Three-index conditions on a few orbitals: SiNC, (7e, 8o)

The model geometry is linear, with these bond lengths in Å: C–N 1.19; Si–N 1.74. H is the Coulomb Hamiltonian of 7 electrons in the 8 natural orbitals of a ²B₂ CASSCF/cc-pVDZ solution, with 10 inner orbitals (8 a₁, 1 b₁, 1 b₂) kept full. This finite model is defined by its integrals in double precision, and its lower bounds say nothing about the continuum.

Orbitals (C2v labels; main atomic weights; outer means beyond the valence shells):
1 (a₁): σ(C–N); C 2p 41%, N 2p 40%
2 (b₂): π(C–N); N 2p 65%, C 2p 30%
3 (b₁): π(C–N); N 2p 68%, C 2p 27%
4 (b₂): Si 3pπ
5 (b₂): π*(C–N); C 2p 59%, N 2p 33%
6 (b₁): π*(C–N); C 2p 66%, N 2p 29%
7 (a₁): σ*(C–N); C 2p 37%, N 2s 21%, C 2s 20%
8 (b₁): partly outer π

The determinant Φ with occupations |22210000⟩ and unpaired spins up lies at −381.1846 hartree. E is H's lowest doublet eigenvalue, in millihartree (mEh) from there, and −E will be called the correlation energy. On which orbitals must T1 and T2′ be imposed to mend the DQG lower bound?

Energy bounds are rounded outwards (lower ones down, upper ones up). The gaps and percentages that follow come from the printed numbers.

⟨H⟩ is linear in the one- and two-electron density matrices (the moments), so its minimum under conditions that every state obeys is a lower bound, here certified in interval arithmetic. The minimizing moments are called the optimum. With annihilators a, occupations n = a†a and their total N, ⟨B†B⟩ ≥ 0 for any linear combination B of monomials aa (D), a†a† (Q) or a†a (G). For aaa (T1) or a†aa (T2), the three-electron terms cancel in ⟨B†B + BB†⟩ ≥ 0. T2′ is ⟨B†B + CC†⟩ ≥ 0, where C is of type a†aa and B adds single annihilators to it. With S_z = S = 1/2, the sum rules are ⟨X(N↑ − 4)⟩ = ⟨X(N↓ − 3)⟩ = ⟨XS₊⟩ = 0 for X = 1 or a†a.

Full CI (602 ²B₂ functions) gives a state Ψ with the leading weights |22210000⟩ 0.944, |21111100⟩ 0.014, |20212000⟩ 0.010, |22010200⟩ 0.0089, |11211010⟩ 0.0052, |12110110⟩ 0.0048 and occupations 1.983, 1.953, 1.953, 0.999, 0.047, 0.040, 0.017, 0.007. Ψ proves E ≤ −108.789 and is numerically exact, so a lower bound's gap to that is its own slack. DQG gives E ≥ −116.70 in 0.8 s, a gap of 7.911 mEh, or 7.3% of the correlation energy.

Restricted to k orbitals, T1 and T2′ are matrices with one row for each operator, or C(2k,3) + 2k C(2k,2) + 2k rows. The DQG optimum, with (uncertified) occupations 1.980, 1.946, 1.948, 0.997, 0.052, 0.047, 0.018, 0.011, violates them by over 10⁻⁵ on 8 of the 28 pairs, 34 of the 56 triples and 65 of the 70 quadruples of orbitals. An eigenvalue is the least value of a condition's mean square over B with coefficients of norm 1. Each line below adds the conditions on one of the most violated sets to DQG, or on all sets of a size at once, as separate matrices.
orbitals | rows | lowest eigenvalue | E ≥ | DQG gap closed
{3,8} | 32 | −0.0013 | −116.48 | 2.8%
{6,8} | 32 | −0.0013 | −116.66 | 0.5%
{3,7,8} | 116 | −0.0026 | −116.31 | 4.9%
{1,3,8} | 116 | −0.0021 | −116.40 | 3.8%
{6,7,8} | 116 | −0.0021 | −116.59 | 1.4%
{1,3,7,8} | 288 | −0.0029 | −115.88 | 10%
{3,6,7,8} | 288 | −0.0029 | −116.07 | 8.0%
{3,4,6,8} | 288 | −0.0029 | −116.23 | 5.9%
{1,3,6,8} | 288 | −0.0027 | −116.09 | 7.7%
all pairs | 896 | – | −116.46 | 3.0%
all triples | 6496 | – | −115.78 | 12%

Now grow the best of those quadruples, 1 [σ(C–N)], 3 [π(C–N)], 7 [σ*(C–N)] and 8 [partly outer π], by adding each time the orbital that exposes the lowest eigenvalue. The DQG optimum violates T1 on the set. For B = a₈↑a₃↑a₁↑ (braces are anticommutators), {B†, B} = n₁↑n₃↑n₈↑ + (1−n₁↑)(1−n₃↑)(1−n₈↑) = 1 − n₁↑ − n₃↑ − n₈↑ + n₁↑n₃↑ + n₁↑n₈↑ + n₃↑n₈↑ has the mean 0.001 in Ψ, but −0.002 in that optimum.
The DQG optimum violates T2′ on the set. For B = a†₈↓a₈↑a₃↑, {B†, B} = n₃↑n₈↑(1−n₈↓) + (1−n₃↑)(1−n₈↑)n₈↓ = n₈↓ + n₃↑n₈↑ − n₃↑n₈↓ − n₈↑n₈↓ has the mean 0.0002 in Ψ, but −0.0012 in that optimum. With 288 rows on {1,3,7,8} (0.9 s), E ≥ −115.88: 10% of the DQG gap is closed.

Adding orbital 2, 4, 5 or 6 would expose an eigenvalue of −0.00086, −0.0021, −0.00094 or −0.0036, so 6 [π*(C–N)] is next. The previous optimum violates T1 on the enlarged set. Take B₁ = a₈↓a₈↑a₃↑ and B₂ = a₆↓a₆↑a₃↑.
rounded mean of | Ψ | optimum
{B₁†, B₁} = n₃↑n₈↑n₈↓ + (1−n₃↑)(1−n₈↑)(1−n₈↓) = 1 − n₃↑ − n₈↑ − n₈↓ + n₃↑n₈↑ + n₃↑n₈↓ + n₈↑n₈↓ | 0.0202 | 0.0182
{B₂†, B₂} = n₃↑n₆↑n₆↓ + (1−n₃↑)(1−n₆↑)(1−n₆↓) | 0.0036 | 0.0005
{B₁†, B₂} = [n₃↑ + (1−n₃↑)]a†₈↑a†₈↓a₆↓a₆↑ = a†₈↑a†₈↓a₆↓a₆↑ | 0.0049 | 0.0059
In the last column the cross term's size exceeds the Cauchy–Schwarz limit √(0.0182×0.0005) = 0.0030. For B = B₁ − 3B₂, ⟨B†B + BB†⟩ = 0.0182 + 9×0.0005 − 6×0.0059 = −0.0127, against 0.0232 in Ψ.
The previous optimum violates T2′ on the enlarged set. Take B₁ = a†₃↑a₈↓a₇↓, B₂ = a†₈↑a₆↓a₁↓ and B₃ = a†₆↑a₈↓a₁↓, with {B₁†, B₂} = 0.
rounded mean of | Ψ | optimum
{B₁†, B₁} = (1−n₃↑)n₇↓n₈↓ + n₃↑(1−n₇↓)(1−n₈↓) = n₃↑ − n₃↑n₇↓ − n₃↑n₈↓ + n₇↓n₈↓ | 0.96968 | 0.96978
{B₂†, B₂} = n₁↓n₆↓(1−n₈↑) + (1−n₁↓)(1−n₆↓)n₈↑ | 0.01927 | 0.02129
{B₃†, B₃} = n₁↓(1−n₆↑)n₈↓ + (1−n₁↓)n₆↑(1−n₈↓) | 0.00504 | 0.00306
{B₁†, B₃} = [n₈↓ + (1−n₈↓)]a†₆↑a†₇↓a₃↑a₁↓ = a†₆↑a†₇↓a₃↑a₁↓ | −0.04120 | −0.04330
{B₂†, B₃} = −[n₁↓ + (1−n₁↓)]a†₆↑a†₆↓a₈↓a₈↑ = −a†₆↑a†₆↓a₈↓a₈↑ | −0.00488 | −0.00593
For B = B₁ + 5B₂ + 17B₃, the last column gives ⟨B†B + BB†⟩ = 0.96978 + 25×0.02129 + 289×0.00306 − 34×0.04330 − 170×0.00593 = −0.09393, against 0.67759 in Ψ. With 580 rows on {1,3,6,7,8} (1.4 s), E ≥ −114.57: 27% of the DQG gap is closed.

Adding orbital 2, 4 or 5 would expose an eigenvalue of −0.0012, −0.0023 or −0.0013, so 4 [Si 3pπ] is next. The previous optimum violates T1 on the enlarged set. For B = a₈↑a₄↑a₃↑, {B†, B} = n₃↑n₄↑n₈↑ + (1−n₃↑)(1−n₄↑)(1−n₈↑) = 1 − n₃↑ − n₄↑ − n₈↑ + n₃↑n₄↑ + n₃↑n₈↑ + n₄↑n₈↑ has the mean 0.0007 in Ψ, but −0.0012 in that optimum.
The previous optimum violates T2′ on the enlarged set. For B = a†₄↑a₇↑a₁↑, {B†, B} = n₁↑(1−n₄↑)n₇↑ + (1−n₁↑)n₄↑(1−n₇↑) = n₄↑ − n₁↑n₄↑ + n₁↑n₇↑ − n₄↑n₇↑ has the mean 0.0010 in Ψ, but −0.0005 in that optimum. With 1,024 rows on {1,3,4,6,7,8} (1.8 s), E ≥ −114.24: 31% of the DQG gap is closed.

Adding orbital 2 or 5 would expose an eigenvalue of −0.0028 or −0.0024, so 2 [π(C–N)] is next. With 1,652 rows on {1,2,3,4,6,7,8} (3.9 s), E ≥ −112.95: 47% of the DQG gap is closed.

Orbital 5 [π*(C–N)] comes last. With 2,496 rows on {1,2,3,4,5,6,7,8} (9.5 s), E ≥ −109.220: 95% of the DQG gap is closed, and 0.431 mEh (0.40% of the correlation energy) is left.

So 7 of the 8 orbitals, with 66% of the rows, bring 50% of what all 8 gain.